Three strictly correlated electrons in a dot of 11 squares

In the continuous plane, the density ρ is constant on unit squares, listed with their lowest corners: A (0,0) 0.35, B (1,0) 0.3, C (2,0) 0.4, D (3,0) 0.35, E (0,1) 0.15, F (1,1) 0.35, G (2,1) 0.15, H (3,1) 0.35, J (0,2) 0.2, K (1,2) 0.1, L (2,2) 0.3. Pairs at distance d repel with w = 1/√(d² + 1). V is the least mean repulsion of any plan, a joint distribution of the 3 positions with density ρ.

Bounds on V are rounded outwards (lower ones down, upper ones up), and the constant κ is rounded up. Gaps come from the printed numbers.

With ∫rρ = (6.05, 3.7) and ∫r²ρ = 22.60, the mean d² of a pair is at most (22.60 − 50.29/3) ≈ 5.84, which would need a fixed centre of mass. As w is falling and convex in d², V ≥ 1.147.

A plan on cell centres becomes a continuous one, with the same distances, when all particles slide together across their cells. This one gives V ≤ 1.308:
probability | cells | d² | repulsion, rounded
0.2 | ACL | 4, 8, 4 | 0.447 + 0.333 + 0.447 = 1.227
0.1 | ADF | 9, 2, 5 | 0.316 + 0.577 + 0.408 = 1.301
0.05 | AFH | 2, 10, 4 | 0.577 + 0.302 + 0.447 = 1.326
0.1 | BDK | 4, 4, 8 | 0.447 + 0.447 + 0.333 = 1.227
0.2 | BHJ | 5, 5, 10 | 0.408 + 0.408 + 0.302 = 1.118
0.1 | CFH | 2, 2, 4 | 0.577 + 0.577 + 0.447 = 1.601
0.1 | CFL | 2, 4, 2 | 0.577 + 0.447 + 0.577 = 1.601
0.15 | DEG | 10, 2, 4 | 0.302 + 0.577 + 0.447 = 1.326

For a lower bound, take any plan and round each coordinate up or down at random, independently and without bias, to a mesh of spacing h. That adds a variance of h²/6 on average, so if w″ ≤ κ the repulsion rises by at most κh²/6 for each pair and axis, or κh² in all. Here w″ peaks at d² = 1.5, and κ = 0.203 suffices. Whatever the plan, each cell's weight goes equally to its corners, giving node occupations m. So for any potential u on the nodes, the rounded plan costs at least the mesh bound, Σmu + min(repulsion − Σu), minimized over all their configurations. For h = 1, with an optimal u rounded:
y = 0, x = 0, 1, 2, 3, 4: m = 0.0875, 0.1625, 0.175, 0.1875, 0.0875; u = 0.083, 0.264, 0.38, 0.275, 0.094
y = 1, x = 0, 1, 2, 3, 4: m = 0.125, 0.2875, 0.3, 0.3125, 0.175; u = 0.139, 0.419, 0.588, 0.43, 0.154
y = 2, x = 0, 1, 2, 3, 4: m = 0.0875, 0.2, 0.225, 0.2, 0.0875; u = 0.093, 0.314, 0.444, 0.314, 0.108
y = 3, x = 0, 1, 2, 3: m = 0.05, 0.075, 0.1, 0.075; u = 0, 0.108, 0.16, 0.108
Rounded down, Σmu is 0.9273 and the minimum is 0.2547, with particles at (1, 1), (3, 1) and (2, 3).

Finer meshes, with upper bounds from sliding plans across cells of side h (the best of which stands for V in gap/V), give
h | nodes | mesh bound | κh², rounded up | V ≥ | V ≤ | gap/V | time
1 | 19 | 1.182 | 0.203 | 0.979 | 1.308 | 27% | 0.03 s
1/2 | 59 | 1.216 | 0.051 | 1.165 | 1.243 | 6.3% | 0.06 s
1/3 | 121 | 1.223 | 0.023 | 1.200 | 1.236 | 2.9% | 0.3 s
1/4 | 205 | 1.2261 | 0.0127 | 1.2134 | 1.2328 | 1.6% | 1 s
1/6 | 439 | 1.2279 | 0.0057 | 1.2222 | 1.2310 | 0.71% | 10 s

Averages over the finest plan (uncertified):
one electron in | the others' centre | nearest neighbour
A, around (0.5, 0.5) | (2.6, 1.4) | 2.1
B, around (1.5, 0.5) | (2.2, 1.8) | 1.9
C, around (2.5, 0.5) | (1.8, 1.7) | 1.9
D, around (3.5, 0.5) | (1.3, 1.4) | 2.0
E, around (0.5, 1.5) | (2.8, 1.1) | 2.1
F, around (1.5, 1.5) | (2.4, 1.0) | 1.9
G, around (2.5, 1.5) | (1.7, 0.9) | 1.8
H, around (3.5, 1.5) | (1.3, 1.2) | 2.0
J, around (0.5, 2.5) | (2.5, 1.0) | 2.2
K, around (1.5, 2.5) | (2.1, 0.7) | 2.1
L, around (2.5, 2.5) | (1.9, 0.7) | 2.0